Forces and potentials from energy bounds for ¹A′ and ³A′ in LiHeH⁴⁺ (isosceles triangle with apex angle 45°, R = 1.25 bohr)

Two electrons move in the continuum around fixed nuclei: Li and H are each a distance R from He, at an angle of 45°, where R = 1.25. In atomic units Ĥ = h₁ + h₂ + 1/r₁₂, with h = −∇²/2 − 3/r_Li − 2/r_He − 1/r_H. Energies omit the nuclear repulsion, 3/0.9567 + 2/1.25 + 6/1.25 ≈ 9.536. The point group is Cs, with Li at (0.50, 0, 0), He at (−0.69, −0.37, 0) and H at (−0.11, 0.74, 0). In each of the sectors ¹A′ (totally symmetric) and ³A′, the levels are E₀ ≤ E₁ ≤ …, with each multiplet counted once. What does an enclosure of E₀ prove about the exact state?

Bounds are rounded outwards (lower ones and ρ down, upper ones up), and the factor 2λ + 2c − s is rounded up. Relative widths come from the printed numbers.

Certified lower bounds on the levels of h include −7.262 (1a′), −4.863 (2a′), −3.651 (3a′) and −2.663 (4a′). Their sums bound the levels of Ĥ, as the repulsion is positive. Bazley's projection, 1/r₁₂ ≥ (Q r₁₂ Q)⁻¹ with Q spanned by the pairs of 22 orbitals, restores part of it:

sector | some low configurations without repulsion | Bazley's E₀ ≥ | Bazley's E₁ ≥
¹A′ | (1a′)² −14.524, 1a′ 2a′ −12.125, 1a′ 3a′ −10.913 | −13.010 | −11.060
³A′ | 1a′ 2a′ −12.125, 1a′ 3a′ −10.913, 1a′ 4a′ −9.925 | −11.328 | −10.096

A normalized ψ of K correlated Gaussians has λ = ⟨Ĥ⟩ and r = (Ĥ − λ)ψ. Even with half its kinetic energy, h is certified to stay above −12.3. So with T the electrons' kinetic energy and any s > 0, Ĥ + c ≥ (T + s)/2 for c = 24.6 + s/2. Given ρ ≤ E₁ and μ ≥ ⟨r|(Ĥ + c)⁻¹|r⟩, the weighted Temple inequality bounds λ − E₀ by ε = μ(ρ + c)/(ρ − λ). Where Bazley's bound on E₀ is closer, ε is the distance to that. The part χ of ψ orthogonal to the exact state lies above ρ and has ⟨χ|Ĥ − E₀|χ⟩ ≤ ε, so ‖χ‖² ≤ b = ε/(ρ − λ) and ⟨χ|T|χ⟩ ≤ τ = 2ε + (2λ + 2c − s)b. By hydrogen's inequality ⟨χ|1/r|χ⟩ ≤ ‖χ‖‖∇χ‖, its 1/r₁₂ is at most √(bτ), and its Σ1/r over both electrons twice that. For an operator A ≥ 0, √⟨A⟩ obeys the triangle inequality, so the exact mean lies between the two values (√⟨ψ|A|ψ⟩ ± √⟨χ|A|χ⟩)², once the larger is divided by 1 − b. Each step is rounded outwards, with μ covering the rounding of λ, and each ± has one more unit in its last digit for the rounding of the root before it.

¹A′ has ρ = −11.06, s = 5 and c = 27.1. Some smaller bases give:

K | λ | μ | ε | b | τ | √(T in ψ) ± √τ | exact T
32 | −12.8944 | 0.00463 | 0.0405 | 0.0221 | 0.599 | 2.650 ± 0.775 | [3.5, 12.0]
64 | −12.89601 | 0.000644 | 0.00563 | 0.00307 | 0.0832 | 2.650 ± 0.290 | [5.5, 8.7]
128 | −12.896245 | 6.58×10⁻⁵ | 0.000575 | 0.000314 | 0.00851 | 2.6496 ± 0.0924 | [6.53, 7.53]

At K = 256 (51 s), λ = −12.8962677 and μ = 8.37×10⁻⁶. Rounding up, ε = 0.0000732, b = 0.0000732/1.8362677 = 3.99×10⁻⁵, τ = 2·0.0000732 + 23.41·3.99×10⁻⁵ = 0.00109 and √(bτ) = 0.000209.

A | mean in ψ | its root ± √(bound in χ) | exact mean | relative width
T | 7.02064 | 2.6496 ± 0.0332 | [6.84, 7.20] | 5.1%
1/r₁₂ | 1.46150 | 1.2089 ± 0.0146 | [1.426, 1.498] | 4.9%
Σ1/r_Li | 5.03110 | 2.2430 ± 0.0206 | [4.93, 5.13] | 4.0%
Σ1/r_He | 2.01189 | 1.4184 ± 0.0206 | [1.95, 2.08] | 6.5%
Σ1/r_H | 2.26133 | 1.5038 ± 0.0206 | [2.19, 2.33] | 6.2%

³A′ has ρ = −10.096, s = 5 and c = 27.1. Some smaller bases give:

K | λ | μ | ε | b | τ | √(T in ψ) ± √τ | exact T
32 | −11.3115 | 0.00560 | 0.0165 | 0.0136 | 0.395 | 2.757 ± 0.630 | [4.5, 11.7]
64 | −11.3137 | 0.000782 | 0.0110 | 0.00904 | 0.263 | 2.757 ± 0.514 | [5.0, 10.8]
128 | −11.31408 | 9.40×10⁻⁵ | 0.00132 | 0.00109 | 0.0317 | 2.757 ± 0.180 | [6.6, 8.7]

At K = 256 (50 s), λ = −11.314114 and μ = 1.21×10⁻⁵. Rounding up, ε = 0.000169, b = 0.000169/1.218114 = 0.000139, τ = 2·0.000169 + 26.58·0.000139 = 0.00404 and √(bτ) = 0.000750.

A | mean in ψ | its root ± √(bound in χ) | exact mean | relative width
T | 7.59883 | 2.7566 ± 0.0637 | [7.25, 7.96] | 9.3%
1/r₁₂ | 0.78848 | 0.8880 ± 0.0275 | [0.740, 0.839] | 13%
Σ1/r_Li | 3.93156 | 1.9828 ± 0.0389 | [3.77, 4.09] | 8.1%
Σ1/r_He | 2.97232 | 1.7240 ± 0.0389 | [2.83, 3.11] | 9.4%
Σ1/r_H | 1.96213 | 1.4008 ± 0.0389 | [1.85, 2.08] | 12%

The total energy E is E₀ ∈ [λ − ε, λ] plus the centres' own [9.5357, 9.5358]. The virial theorem gives the force on a uniform stretch, −R dE/dR = E + ⟨T⟩:

state | E | E + ⟨T⟩ | dE/dR | the frame tends to
¹A′ | [−3.3607, −3.3604] | [3.4793, 3.8396] | [−3.08, −2.78] | expand
³A′ | [−1.7786, −1.7783] | [5.4714, 6.1817] | [−4.95, −4.37] | expand

The exact means are ordered as follows.
T: ¹A′ < ³A′
1/r₁₂: ³A′ < ¹A′
Σ1/r_Li: ³A′ < ¹A′
Σ1/r_He: ¹A′ < ³A′
Σ1/r_H: ³A′ < ¹A′